One- and two-photon Jaynes–Cummings model with a Kerr term: second level of a sector

A doublet (σz = ±1, σ₊ = σ₋† = |↑⟩⟨↓|) couples to an untruncated oscillator a. In units of a's quantum,
H = a†a + 0.5σz + 0.02a†²a² + 0.25(a²σ₊ + a†²σ₋) + (aσ₊ + a†σ₋).
Enclose the second-lowest eigenvalue E among the states that H connects to |1,↓⟩ (one quantum).

Bounds, which may include a small safety margin, are rounded outwards (lower ones down, upper ones up). Gaps come from the printed numbers.

a²σ₊ annihilates |1,↓⟩, and aσ₊ and a†²σ₋ alternately generate |1,↓⟩, |0,↑⟩, |2,↓⟩, |1,↑⟩, |3,↓⟩, …. In this chain d(n) = ⟨n|H|n⟩ and β(n) = ⟨n−1|H|n⟩², counting sites from 0.
|j+1,↓⟩: d(2j) = (j+1) − 0.5 + 0.02j(j+1) = 0.02j² + 1.02j + 0.5, β(2j) = 0.0625j(j+1).
|j,↑⟩: d(2j+1) = 0.02j² + 0.98j + 0.5, β(2j+1) = j+1.
Thus d = 0.5, 0.5, 1.54, 1.5, 2.62, 2.54, 3.74, 3.62, … and β = 0, 1, 0.125, 2, 0.375, 3, 0.75, 4, ….

For any weight q > 0, a link can lower the energy by at most qψ(n)² + (β/q)ψ(n−1)², by a completed square. So H ≥ diag R, with R(n) = d(n) − q(n) − β(n+1)/q(n+1) and q(0) = 0. For the tail, q(2j) = 0.5(j+1) and q(2j+1) = 0.625(j+1) give, for n ≥ 1,
R(2j) = 0.02j² + 1.02j + 0.5 − 0.5(j+1) − 1.6 = 0.02j² + 0.52j − 1.6,
R(2j+1) = 0.02j² + 0.98j + 0.5 − 0.625(j+1) − 0.125(j+1) = 0.02j² + 0.23j − 0.25.
Beyond site 8, R(n) ≥ R(9) = 0.99 ≥ x = −0.011, so there the pivots of H − x, eliminated inwards by p(n) = d(n) − x − β(n+1)/p(n+1), are at least q(n). From q(9) = 3.125, rounding down:
p(8): 4.911 − 5/3.125 → 3.311
p(7): 3.631 − 1.25/3.311 → 3.253
p(6): 3.751 − 4/3.253 → 2.521
p(5): 2.551 − 0.75/2.521 → 2.253
p(4): 2.631 − 3/2.253 → 1.299
p(3): 1.511 − 0.375/1.299 → 1.222
p(2): 1.551 − 2/1.222 → −0.086
p(1): 0.511 + 0.125/0.086 → 1.964
p(0): 0.511 − 1/1.964 → 0.001
With one negative pivot, Sylvester's law of inertia allows at most one level below x, so E ≥ −0.011.

Cutting the chain after site 8 can only raise each level (Ritz). At x = −0.009, rounding up:
p(8): 4.909 → 4.909
p(7): 3.629 − 1.25/4.909 → 3.375
p(6): 3.749 − 4/3.375 → 2.564
p(5): 2.549 − 0.75/2.564 → 2.257
p(4): 2.629 − 3/2.257 → 1.3
p(3): 1.509 − 0.375/1.3 → 1.221
p(2): 1.549 − 2/1.221 → −0.089
p(1): 0.509 + 0.125/0.089 → 1.914
p(0): 0.509 − 1/1.914 → −0.013
Two are negative, so E < −0.009.

Likewise, with more digits and enough sites to converge, for levels 1 to 3:
level | uncoupled | lower | upper
1 | 0.5 | −0.5619 | −0.5618
2 | 0.5 | −0.0105 | −0.0104
3 | 1.5 | 0.6684 | 0.6685
Levels 1 and 2 stay at least 0.551 apart.

Levels 1 to 3 have the mean spacing D ≈ 0.615. Each row is a separate certificate, whose pivots keep more digits than the worked ones.
last site kept | lower (pivots) | upper (chain cut there) | gap/D | time
1 | −1.06 (tail) | 1.51 | 4.2 | 3 ms
2 | −0.48 (tail) | 1.29 | 2.9 | 3 ms
4 | −0.05 | 0.07 | 0.20 | 3 ms
7 | −0.0109 | −0.0097 | 0.0020 | 3 ms
9 | −0.010443 | −0.010408 | 5.7e-5 | 3 ms
12 | −0.010427095 | −0.010427013 | 1.3e-7 | 5 ms
(tail): set by the least R further out.

The uncertified eigenvector's largest weights are 42.8% on |1,↑⟩, 32.0% on |2,↓⟩ and 9.5% on |3,↓⟩, with ⟨a†a⟩ ≈ 1.57 and ⟨σz⟩ ≈ 0.011.